Weighted Anderson clusters for the spin-1 Heisenberg J₁–J₄ chain

Each site n ∈ ℤ has a spin Sₙ of length 1 (ħ = 1), and

H = Σₙ [Sₙ·Sₙ₊₁ + 0.5 Sₙ·Sₙ₊₄].

Bound the ground-state energy per site, e, by sharing each coupling among its copies in a finite cluster, equally and then optimally.

Gaps come from the printed, rounded bounds.

If the translates of K add up to H, then e is at least K's lowest level. All bounds are verified and rounded outwards. On S₁…S₅, equal shares give

K = (1/4) (S₁·S₂ + S₂·S₃ + S₃·S₄ + S₄·S₅) + (1/2) S₁·S₅.

The lowest sectors of K begin at −1.97704 for total spin 0 (6 multiplets), −1.834 for 1 (15), −1.365 for 2 (15) and −0.685 for 3 (10). The lowest is a root of 16λ⁴ + 52λ³ + 36λ² − 14λ − 11. So e ≥ −1.978.

On S₁…S₆, equal shares give

K = (1/5) (S₁·S₂ + S₂·S₃ + S₃·S₄ + S₄·S₅ + S₅·S₆) + (1/4) (S₁·S₅ + S₂·S₆).

The lowest sectors of K begin at −1.8105 for total spin 0 (15 multiplets), −1.793 for 1 (36), −1.550 for 2 (40) and −1.045 for 3 (29). So e ≥ −1.811.

The lowest multiplet has ⟨S₁·S₂⟩ = −1.33, ⟨S₂·S₃⟩ = −0.27, ⟨S₃·S₄⟩ = −1.94, ⟨S₄·S₅⟩ = −0.27 and ⟨S₅·S₆⟩ = −1.33. To first order, moving part of a positive coupling to a copy with a higher mean raises the level. Optimizing and rounding gives

K = 0.2 S₁·S₂ + 0.25 S₂·S₃ + 0.1 S₃·S₄ + 0.25 S₄·S₅ + 0.2 S₅·S₆ + 0.25 S₁·S₅ + 0.25 S₂·S₆.

The lowest sectors of K begin at −1.651 for total spin 0, −1.785 for 1, −1.766 for 2 and −1.213 for 3. So e ≥ −1.785.

Matrix-product states of bond dimension χ give e ≤ −1.308 (χ = 2), −1.399 (χ = 4), −1.466 (χ = 8), −1.513 (χ = 16), −1.531 (χ = 32) and −1.535 (χ = 48). The table has each cluster's lower bound with equal shares, that level's total spin, and the bound with optimized shares. A gap is the distance to −1.535 as a fraction of |e| ≈ 1.535.

cluster | states | equal shares | total spin | gap | optimized | gap | time
S₁…S₅ | 243 | −1.978 | 0 | 29% | −1.975 | 29% | 0.03 s
S₁…S₆ | 729 | −1.811 | 0 | 18% | −1.785 | 16% | 0.07 s
S₁…S₇ | 2187 | −1.783 | 0 | 16% | −1.728 | 13% | 0.3 s
S₁…S₈ | 6561 | −1.766 | 0 | 15% | −1.708 | 11% | 0.7 s
S₁…S₉ | 19683 | −1.692 | 0 | 10% | −1.647 | 7.3% | 2 s

So −1.647 ≤ e ≤ −1.535. The lower bound comes from the row S₁…S₉, by a separate certificate that is not printed. On S₁…S₇ optimizing gains 0.055. With the rest kept equal, reweighting Sₙ·Sₙ₊₁ alone recovers 99% of the unrounded gain; Sₙ·Sₙ₊₄ alone, 4% (separate gains need not add up).

On S₁…S₉, the rounded shares below, listed from left to right, prove e ≥ −1.648. This cluster's −1.647 in the table above uses the shares before rounding. At the optimum, some state of the lowest level gives all copies of a term one mean. The means are uncertified.

term | copies' means at equal shares | new shares | common mean at the optimum | trial state
Sₙ·Sₙ₊₁ | −1.53, −0.86, −1.38, −0.75, −0.75, −1.38, −0.86, −1.53 | 0.04, 0.12, 0.12, 0.22, 0.22, 0.12, 0.12, 0.04 | −1.070 | −1.104
Sₙ·Sₙ₊₄ | −1.01, −1.22, −1.17, −1.22, −1.01 | 0.15, 0.05, 0.1, 0.05, 0.15 | −1.153 | −0.862

Periodic rings have the uncertified energies per site −1.3442 for 9 sites (above [−1.647, −1.535]) and −1.6115 for 10 (inside).

With coupling J on Sₙ·Sₙ₊₄, the cluster S₁…S₆ has these rounded best shares. The upper bounds use χ ≤ 16.

J | equal-share bound | shares of Sₙ·Sₙ₊₁ | Sₙ·Sₙ₊₄ | e ≥ | e ≤
0.25 | −1.495 | 0.15, 0.25, 0.2, 0.25, 0.15 | 0.125, 0.125 | −1.488 | −1.377
0.75 | −2.227 | 0.2, 0.25, 0.1, 0.25, 0.2 | 0.375, 0.375 | −2.150 | −1.744
1 | −2.672 | 0.2, 0.25, 0.1, 0.25, 0.2 | 0.5, 0.5 | −2.552 | −2.020
1.5 | −3.606 | 0.22, 0.25, 0.06, 0.25, 0.22 | 0.75, 0.75 | −3.412 | −2.609